Random isotopes in a harmonic Union Jack lattice: the zero-point energy

Atoms of mass 1 on the infinite Union Jack lattice (a square lattice of A sites, with a B site in every square joined to its corners) have one displacement x each. An A site (1/2 of all) has 4 square bonds and 4 diagonal bonds, and a B site has 4 diagonal bonds. A bond costs ½K(x_i − x_j)², with K = 1 (square) and 1 (diagonal). Independently, with probability 1/5, each A atom has its mass multiplied by 1/4.
Bound the quantum ground-state energy per atom, e, with ħ = 1.

Bounds and ranges, including those in percent, are rounded outwards (lower ends down, upper ends up). Gaps and other percentages come from the printed bounds.

Let ξ = 1 or 4 be the factor on an A atom's inverse mass, so that ξ_k = ⟨ξᵏ⟩ = 1.6, 4, 13.6, 52. With D the force-constant matrix in mass-weighted coordinates, e = ½ tr √D per atom. This is 1.170992 to 1.171017 if every ξ = 1, and 1.863435 to 1.863515 if every ξ = 4. It is jointly concave in the ξ's and, as a trace norm, jointly convex in their square roots. By Jensen's inequality, the uniform crystal with ξ = 1.6 gives e ≤ 1.35360, and that with ξ = 1.44 = ⟨√ξ⟩² gives e ≥ 1.30874. With Φ the force constants, D has the spectrum of D′ = √Φ M⁻¹ √Φ, which is linear in the ξ's. Raising one ξ lowers D′^(−1/2), and with it the slope of e in any other, so e is also concave in the probability. Two pure domains thus give e ≥ 4/5 × 1.170992 + 1/5 × 1.863435 ≥ 1.30948.

At most μ₀ = 1 mode per atom can have ω > 0. The moments μ_k = tr Dᵏ per atom are sums over closed walks on the atoms. Staying has the weight 8/m on A and 4/m on B, and stepping along a bond −K/m. Using one A atom j times brings a factor ξ_j:
μ₁ = 2 + 4ξ₁ = 8.4
μ₂ = 8 + 4ξ₁ + 32ξ₂ + 2ξ₁² = 147.52
μ₃ = 32 + 24ξ₁ + 48ξ₂ − 12ξ₁² + 256ξ₃ + 48ξ₁ξ₂ = 4020.48
μ₄ = 128 + 128ξ₁ + 272ξ₂ − 44ξ₁² + 512ξ₃ − 224ξ₁ξ₂ + 16ξ₁³ + 2048ξ₄ + 512ξ₁ξ₃ + 258ξ₂² + 12ξ₁²ξ₂ + 4ξ₁⁴ = 128817.5104

Now 2e sums ω over the modes, and μ_k sums ω²ᵏ. By Hölder's inequality, e ≤ ½√(μ₀μ₁) ≤ 1.4492 and e ≥ ½√(μ₁³/μ₂) ≥ 1.0022. Polynomials that are nonnegative for ω ≥ 0 and have no odd power beyond ω, summed over the modes, do better:
(ω − 2)²(ω − 6)²(ω² + 16ω + 76) = ω⁶ − 92ω⁴ + 3760ω² − 12288ω + 10944 ≥ 0, so 24576e ≤ 10944μ₀ + 3760μ₁ − 92μ₂ + μ₃, or e ≤ 1.3419.
ω(ω − 3)²(ω − 6)²(11ω³ + 198ω² + 1251ω + 2916) = 11ω⁸ − 1026ω⁶ + 33291ω⁴ − 539460ω² + 944784ω ≥ 0, so 1889568e ≥ 539460μ₁ − 33291μ₂ + 1026μ₃ − 11μ₄, or e ≥ 1.2322.

Such polynomials with n double roots need the moments up to μ_2n, and the best roots are Gauss nodes. The moments are exact, from an expansion in the fluctuations of ξ with the listed number of terms.
n | μ_2n/μ_(2n−1) | terms | e ≥ | e ≤ | gap/upper bound | seconds from n − 1 to n
2 | 32.0 | 407 | 1.244 | 1.337 | 7.0% | 0.002
3 | 34.4 | 2321 | 1.273 | 1.319 | 3.5% | 0.005
4 | 35.2 | 11946 | 1.2992 | 1.3141 | 1.1% | 0.01
5 | 35.7 | 58020 | 1.3027 | 1.3128 | 0.77% | 0.07
6 | 36.2 | 276390 | 1.3050 | 1.3114 | 0.49% | 0.4
7 | 36.7 | 1285546 | 1.30643 | 1.31096 | 0.35% | 3
The moments haven't caught up with the lower bound from uniform crystals, and 1.30948 ≤ e ≤ 1.31096.

The random mixture lies at most 0.12% above two pure domains. At other probabilities, with n = 6 or the domains for the lower bound:
probability | μ₁ | μ₂ | e ≥ | e ≤ | excess over domains
0.1 | 7.2 | 96.58 | 1.24023 (domains) | 1.24192 | at most 0.14%
0.25 | 9 | 173.125 | 1.34410 (domains) | 1.34609 | at most 0.15%
0.5 | 12 | 302.5 | 1.51721 (domains) | 1.51981 | at most 0.18%
0.75 | 15 | 434.125 | 1.69032 (domains) | 1.69289 | at most 0.16%
0.9 | 16.8 | 514.18 | 1.79419 (domains) | 1.79623 | at most 0.12%